Power iteration with two-sided bounds for the Bose–Hubbard model on a graph of eight sites and ten bonds

The bonds ⟨ij⟩ are 1–2, 1–3, 1–4, 2–5, 3–5, 4–6, 4–7, 5–8, 6–8, 7–8. N bosons have H = −Σ t(bᵢ†bⱼ + bⱼ†bᵢ) + Σ U nᵢ(nᵢ − 1)/2. Enclose the lowest eigenvalue E₀ for
  (a) N = 2; t = 1; U = 6
  (b) N = 2; t = 3; U = −1
  (c) N = 2; t = 2; U = 3

Bounds are rounded outwards (lower ones down, upper ones up). Percentages come from the rounded numbers as printed.

(a) Use the symmetric wavefunction ψ of the N positions, labelled by the sites' occupations. A hop from a site with n bosons then carries a factor n. No off-diagonal element is positive, so by Perron–Frobenius some ground state is nonnegative and has every symmetry. Up to the site permutations (1 4)(2 6 3 7)(5 8), (2 3) and (1 5)(4 8), the amplitudes (with their weights) are ψ₁ on 20000000 (4), ψ₂ on 11000000 (16), ψ₃ on 10010000 (4), ψ₄ on 10001000 (4), ψ₅ on 10000100 (16), ψ₆ on 10000001 (4), ψ₇ on 02000000 (4), ψ₈ on 01100000 (4), ψ₉ on 01000100 (8). The weight w counts the configurations that share an amplitude, times N!/Π nᵢ!. H is symmetric for the squared norm Σ wψ², and ⟨H⟩ = Σ wψ(Hψ)/Σ wψ². On the amplitudes, H acts as
  (Hψ)₁ = 6ψ₁ − 4ψ₂ − 2ψ₃
  (Hψ)₂ = −ψ₁ − ψ₄ − ψ₅ − ψ₇ − ψ₈
  (Hψ)₃ = −2ψ₁ − 4ψ₅
  (Hψ)₄ = −4ψ₂ − 2ψ₆
  (Hψ)₅ = −ψ₂ − ψ₃ − ψ₆ − 2ψ₉
  (Hψ)₆ = −2ψ₄ − 4ψ₅
  (Hψ)₇ = −4ψ₂ + 6ψ₇
  (Hψ)₈ = −4ψ₂
  (Hψ)₉ = −4ψ₅

For any positive ψ, E₀ lies between the least and the greatest ratio Hψ/ψ (Collatz–Wielandt), taken entry by entry. A well-chosen constant minus H amplifies the ground state. Apply 5 − H repeatedly, removing common factors. Each row gives valid bounds, rounded outwards, with the first entry that sets each, and the best are kept:
ψ | Hψ | least ratio | greatest ratio
(1, 1, 1, 1, 1, 1, 1, 1, 1) | (0, −5, −6, −6, −5, −6, 2, −4, −4) | −6.0000 (ψ₃) | 2.0000 (ψ₇)
(5, 10, 11, 11, 10, 11, 3, 9, 9) | (−32, −38, −50, −62, −50, −62, −22, −40, −40) | −7.3334 (ψ₇) | −3.8000 (ψ₂)
(57, 88, 105, 117, 100, 117, 37, 85, 85) | (−220, −396, −514, −586, −480, −634, −130, −352, −400) | −5.4189 (ψ₆) | −3.5135 (ψ₇)
The last ψ has ⟨H⟩ = (−50160 − 557568 − 215880 − 274248 − 768000 − 296712 − 19240 − 119680 − 272000)/(12996 + 123904 + 44100 + 54756 + 160000 + 54756 + 5476 + 28900 + 57800) ≤ −4.7421.

Hence −5.4189 ≤ E₀ ≤ −4.7421, a gap of 14% of the trial energy's depth below the best unsymmetrized configuration (at 0). Numerically (uncertified) E₀ ≈ −4.7775, so the lower bound has 95% of the slack.

(b) Now
  (Hψ)₁ = −ψ₁ − 12ψ₂ − 6ψ₃
  (Hψ)₂ = −3ψ₁ − 3ψ₄ − 3ψ₅ − 3ψ₇ − 3ψ₈
  (Hψ)₃ = −6ψ₁ − 12ψ₅
  (Hψ)₄ = −12ψ₂ − 6ψ₆
  (Hψ)₅ = −3ψ₂ − 3ψ₃ − 3ψ₆ − 6ψ₉
  (Hψ)₆ = −6ψ₄ − 12ψ₅
  (Hψ)₇ = −12ψ₂ − ψ₇
  (Hψ)₈ = −12ψ₂
  (Hψ)₉ = −12ψ₅

Apply 2 − H repeatedly:
ψ | Hψ | least ratio | greatest ratio
(1, 1, 1, 1, 1, 1, 1, 1, 1) | (−19, −15, −18, −18, −15, −18, −13, −12, −12) | −19.0000 (ψ₁) | −12.0000 (ψ₈)
(21, 17, 20, 20, 17, 20, 15, 14, 14) | (−345, −261, −330, −324, −255, −324, −219, −204, −204) | −16.5000 (ψ₃) | −14.5714 (ψ₈)
(387, 295, 370, 364, 289, 364, 249, 232, 232) | (−6147, −4563, −5790, −5724, −4479, −5652, −3789, −3540, −3468) | −15.8838 (ψ₁) | −14.9482 (ψ₉)
The last ψ has ⟨H⟩ = −90392040/5829272 ≤ −15.5065.

Hence −15.8838 ≤ E₀ ≤ −15.5065, a gap of 2.6% of the trial energy's depth below the best unsymmetrized configuration (at −1). Numerically E₀ ≈ −15.5107, so the lower bound has 99% of the slack.

(c) Now
  (Hψ)₁ = 3ψ₁ − 8ψ₂ − 4ψ₃
  (Hψ)₂ = −2ψ₁ − 2ψ₄ − 2ψ₅ − 2ψ₇ − 2ψ₈
  (Hψ)₃ = −4ψ₁ − 8ψ₅
  (Hψ)₄ = −8ψ₂ − 4ψ₆
  (Hψ)₅ = −2ψ₂ − 2ψ₃ − 2ψ₆ − 4ψ₉
  (Hψ)₆ = −4ψ₄ − 8ψ₅
  (Hψ)₇ = −8ψ₂ + 3ψ₇
  (Hψ)₈ = −8ψ₂
  (Hψ)₉ = −8ψ₅

Apply 3 − H repeatedly:
ψ | Hψ | least ratio | greatest ratio
(1, 1, 1, 1, 1, 1, 1, 1, 1) | (−9, −10, −12, −12, −10, −12, −5, −8, −8) | −12.0000 (ψ₃) | −5.0000 (ψ₇)
(12, 13, 15, 15, 13, 15, 8, 11, 11) | (−128, −118, −152, −164, −130, −164, −80, −104, −104) | −10.9334 (ψ₄) | −9.0769 (ψ₂)
(164, 157, 197, 209, 169, 209, 104, 137, 137) | (−1552, −1566, −2008, −2092, −1674, −2188, −944, −1256, −1352) | −10.4689 (ψ₆) | −9.0769 (ψ₇)
The last ψ has ⟨H⟩ = −17201568/1732120 ≤ −9.9309.

Hence −10.4689 ≤ E₀ ≤ −9.9309, a gap of 5.4% of the trial energy's depth below the best unsymmetrized configuration (at 0). Numerically E₀ ≈ −9.9418, so the lower bound has 98% of the slack.